A Robin wall in a linear-plus-cubic potential

(a) A particle on x > 0, with ψ′(0) = −ψ(0), has H = −d²/dx² + V with V = x³/4 + x (ħ²/2m = 1). Enclose its lowest energy E₀.
(b) A particle on x > 0, with ψ′(0) = −(3/2)ψ(0), has H = −d²/dx² + V with V = x³/4 + x (ħ²/2m = 1). Enclose its lowest energy E₀.

Bounds are rounded outwards (lower ones down, upper ones up). Gaps and percentages come from the rounded numbers as printed.

(a) The energy is ∫(ψ′² + Vψ²) − ψ(0)². Completing the square with any W gives ∫((ψ′ + Wψ)² + Uψ²), with U = V + W′ − W², plus a boundary term. The boundary term is (W(0) − 1)ψ(0)², so W(0) = 1 gives E₀ ≥ inf U.

For W = 1, U = x³/4 + x − 1, and
  U + 1 = x³/4 + x ≥ 0
so E₀ ≥ −1.

With W = 1 + ax, inf U is largest near a = 0.475. For W = 1 + 19x/40, U = x³/4 + x + 19/40 − (361x²/1600 + 19x/20 + 1), and
  U + 169/320 = x³/4 − 361x²/1600 + x/20 + 1/320 = (x − 1/2)²(x/4 + 1/80) + 19x²/1600 ≥ 0
so E₀ ≥ −169/320 > −0.529.

Upper bound. In this form of the energy a trial state needs no condition at 0. Take ψ = (1 + x)φ with φ = e^(−2x), so that ψ′/φ = −2x − 1. Averaging over the normalized φ², ⟨xⁿ⁺¹⟩/⟨xⁿ⟩ = (n + 1)/4, so ⟨x⟩ = 1/4, ⟨x²⟩ = 1/8, ⟨x³⟩ = 3/32, ⟨x⁴⟩ = 3/32 and ⟨x⁵⟩ = 15/128. Then
  norm = ⟨x² + 2x + 1⟩ = 1/8 + 1/2 + 1 = 13/8
  kinetic = ⟨4x² + 4x + 1⟩ = 1/2 + 1 + 1 = 5/2
  potential = ⟨x⁵/4 + x⁴/2 + 5x³/4 + 2x² + x⟩ = 15/512 + 3/64 + 15/128 + 1/4 + 1/4 = 355/512
Also ψ(0)²/∫φ² = 4, so E₀ ≤ (5/2 + 355/512 − 4)/(13/8) = −413/832 < −0.496.

So −0.529 ≤ E₀ ≤ −0.496, a gap of 6.7% of the height above the sum of min V and the bare contact level (0.495). Numerically (uncertified) E₀ ≈ −0.5047. On the same scale the lower bounds −1.000 and −0.529 miss it by 100% and 4.9%, and the upper by 1.8%.

(b) The energy is ∫(ψ′² + Vψ²) − (3/2)ψ(0)². The boundary term is (W(0) − 3/2)ψ(0)², so W(0) = 3/2 gives E₀ ≥ inf U.

For W = 3/2, U = x³/4 + x − 9/4, and
  U + 9/4 = x³/4 + x ≥ 0
so E₀ ≥ −9/4 = −2.25.

With W = 3/2 + ax, inf U is largest near a = 0.334. For W = 3/2 + x/3, U = x³/4 + x + 1/3 − (x²/9 + x + 9/4), and
  U + 48/25 = x³/4 − x²/9 + 1/300 = (x − 3/10)²(x/4 + 53/1440) + (1/480)(x − 1/10)² ≥ 0
so E₀ ≥ −48/25 = −1.92.

Upper bound. Take ψ = (1 + 3x/4)φ with φ = e^(−9x/4), so that ψ′/φ = −27x/16 − 3/2. Averaging over the normalized φ², ⟨xⁿ⁺¹⟩/⟨xⁿ⟩ = 2(n + 1)/9, so ⟨x⟩ = 2/9, ⟨x²⟩ = 8/81, ⟨x³⟩ = 16/243, ⟨x⁴⟩ = 128/2187 and ⟨x⁵⟩ = 1280/19683. Then
  norm = ⟨9x²/16 + 3x/2 + 1⟩ = 1/18 + 1/3 + 1 = 25/18
  kinetic = ⟨729x²/256 + 81x/16 + 9/4⟩ = 9/32 + 9/8 + 9/4 = 117/32
  potential = ⟨9x⁵/64 + 3x⁴/8 + 13x³/16 + 3x²/2 + x⟩ = 20/2187 + 16/729 + 13/243 + 4/27 + 2/9 = 995/2187
Also ψ(0)²/∫φ² = 9/2, so E₀ ≤ (117/32 + 995/2187 − 27/4)/(25/18) < −1.8999.

So −1.9200 ≤ E₀ ≤ −1.8999, a gap of 5.8% of the height above the sum of min V and the bare contact level (0.348). Numerically (uncertified) E₀ ≈ −1.90249. On the same scale the lower bounds −2.2500 and −1.9200 miss it by 100% and 5.0%, and the upper by 0.74%.